Certified correlations of the spin-½ XXZ chain with a three-spin term

Each site n ∈ ℤ has a spin Sₙ of length ½ (ħ = 1), and

H = Σₙ [SˣₙSˣₙ₊₁ + SʸₙSʸₙ₊₁ + 0.5 (SᶻₙSᶻₙ₊₁ + SˣₙSᶻₙ₊₁Sˣₙ₊₂ + SʸₙSᶻₙ₊₁Sʸₙ₊₂)].

Bound the mean of O = SˣₙSᶻₙ₊₁Sˣₙ₊₂ + SʸₙSᶻₙ₊₁Sʸₙ₊₂, averaged over n, in every ground state, and then other correlations.

Bounds are rounded outwards (lower ones down, upper ones up). Widths come from the printed bounds.

The spectrum of O runs from −0.25 to 0.25. A matrix-product state of bond dimension χ = 48 has energy at most U = −0.3802 per site. A ground state of H is a trial state for H + tΣₙO, so if that operator's energy is at least L(t), then t⟨O⟩ ≥ L(t) − U.

For t = 1, that operator is the sum of the translates of

K = 0.46 (Sˣ₁Sˣ₂ + Sʸ₁Sʸ₂) + 0.08 (Sˣ₂Sˣ₃ + Sʸ₂Sʸ₃) + 0.46 (Sˣ₃Sˣ₄ + Sʸ₃Sʸ₄) − 0.05 Sᶻ₁Sᶻ₂ + 0.6 Sᶻ₂Sᶻ₃ − 0.05 Sᶻ₃Sᶻ₄ + 0.75 (Sˣ₁Sᶻ₂Sˣ₃ + Sʸ₁Sᶻ₂Sʸ₃) + 0.75 (Sˣ₂Sᶻ₃Sˣ₄ + Sʸ₂Sᶻ₃Sʸ₄).

The lowest sectors of K begin at −0.471 for total Sᶻ = −1, −0.4721 for 0 and −0.417 for 1. So ⟨O⟩ ≥ (−0.473 + 0.3802)/1 ≥ −0.093.

For t = −1, take

K = 0.1 (Sˣ₁Sˣ₂ + Sʸ₁Sʸ₂) + 0.4 (Sˣ₂Sˣ₃ + Sʸ₂Sʸ₃) + 0.4 (Sˣ₃Sˣ₄ + Sʸ₃Sʸ₄) + 0.1 (Sˣ₄Sˣ₅ + Sʸ₄Sʸ₅) + 0.2 Sᶻ₁Sᶻ₂ + 0.05 Sᶻ₂Sᶻ₃ + 0.05 Sᶻ₃Sᶻ₄ + 0.2 Sᶻ₄Sᶻ₅ − 0.1 (Sˣ₁Sᶻ₂Sˣ₃ + Sʸ₁Sᶻ₂Sʸ₃) − 0.3 (Sˣ₂Sᶻ₃Sˣ₄ + Sʸ₂Sᶻ₃Sʸ₄) − 0.1 (Sˣ₃Sᶻ₄Sˣ₅ + Sʸ₃Sᶻ₄Sʸ₅).

The lowest sectors of K begin at −0.406 for total Sᶻ = −½, −0.409 for ½ and −0.304 for 3/2. So ⟨O⟩ ≤ (−0.409 + 0.3802)/(−1) ≤ 0.029.

Averaged over translations, any state's density matrix on S₁…S₇ has equal marginals on its first and last six spins. Minimizing the energy over all such matrices, at round values of t picked with hindsight from the optimization below, gives:

t | L(t) | ⟨O⟩
−1 | −0.395 | ≤ 0.015
−0.5 | −0.386 | ≤ 0.012
−0.2 | −0.3882 | ≤ 0.040
0.5 | −0.414 | ≥ −0.068
1 | −0.437 | ≥ −0.057
2 | −0.524 | ≥ −0.072

With t optimized for each side, and shown rounded, the interval closes as follows. Each row rests on separate certificates, which are not printed. Widths are fractions of the operator's spectral range.

cluster | L(0) | best t (lower, upper) | ⟨O⟩ | width | time
S₁S₂S₃ | −0.459 | 2.8, −0.73 | −0.197 to 0.068 | 53% | 0.05 s
S₁…S₄ | −0.422 | 1.2, −1.32 | −0.089 to 0.037 | 25% | 0.07 s
S₁…S₅ | −0.406 | 1.8, −0.744 | −0.077 to 0.022 | 20% | 0.1 s
S₁…S₆ | −0.397 | 0.78, −0.97 | −0.064 to 0.017 | 16% | 0.2 s
S₁…S₇ | −0.395 | 1.05, −0.67 | −0.057 to 0.010 | 13% | 0.4 s

Without any U, S₁…S₇ allows −0.177 to 0.177; with U = −0.252 (χ = 1), −0.134 to 0.085; with U = −0.3702 (χ = 2), −0.065 to 0.023.

The same method bounds other means. The last two columns, from the density matrix that gives L(0) and from the trial state, are uncertified.

operator | spectral range | proved on S₁…S₇ | width | at L(0) | trial state
SˣₙSˣₙ₊₁ + SʸₙSʸₙ₊₁ | 1 | −0.327 to −0.291 | 3.6% | −0.317 | −0.310
SᶻₙSᶻₙ₊₁ | 0.5 | −0.154 to −0.083 | 14% | −0.115 | −0.119
SˣₙSᶻₙ₊₁Sˣₙ₊₂ + SʸₙSᶻₙ₊₁Sʸₙ₊₂ | 0.5 | −0.057 to 0.010 | 13% | −0.039 | −0.021
SᶻₙSᶻₙ₊₂ | 0.5 | −0.026 to 0.070 | 19% | 0.019 | 0.024
SˣₙSˣₙ₊₂ + SʸₙSʸₙ₊₂ | 1 | 0.112 to 0.243 | 13% | 0.183 | 0.164
SᶻₙSᶻₙ₊₃ | 0.5 | −0.071 to 0.024 | 19% | −0.011 | −0.017
SˣₙSˣₙ₊₃ + SʸₙSʸₙ₊₃ | 1 | −0.238 to −0.087 | 15% | −0.169 | −0.136
SᶻₙSᶻₙ₊₄ | 0.5 | −0.043 to 0.067 | 22% | −0.011 | 0.007
SˣₙSˣₙ₊₄ + SʸₙSʸₙ₊₄ | 1 | 0.056 to 0.238 | 18% | 0.169 | 0.109

These averages over n have consequences. The spins Sₙ and Sₙ₊₁ are entangled for at least some n, as −0.291 < −0.25, the limit for separable states. The signs of ⟨SˣₙSᶻₙ₊₁Sˣₙ₊₂ + SʸₙSᶻₙ₊₁Sʸₙ₊₂⟩, ⟨SᶻₙSᶻₙ₊₂⟩, ⟨SᶻₙSᶻₙ₊₃⟩ and ⟨SᶻₙSᶻₙ₊₄⟩ stay open.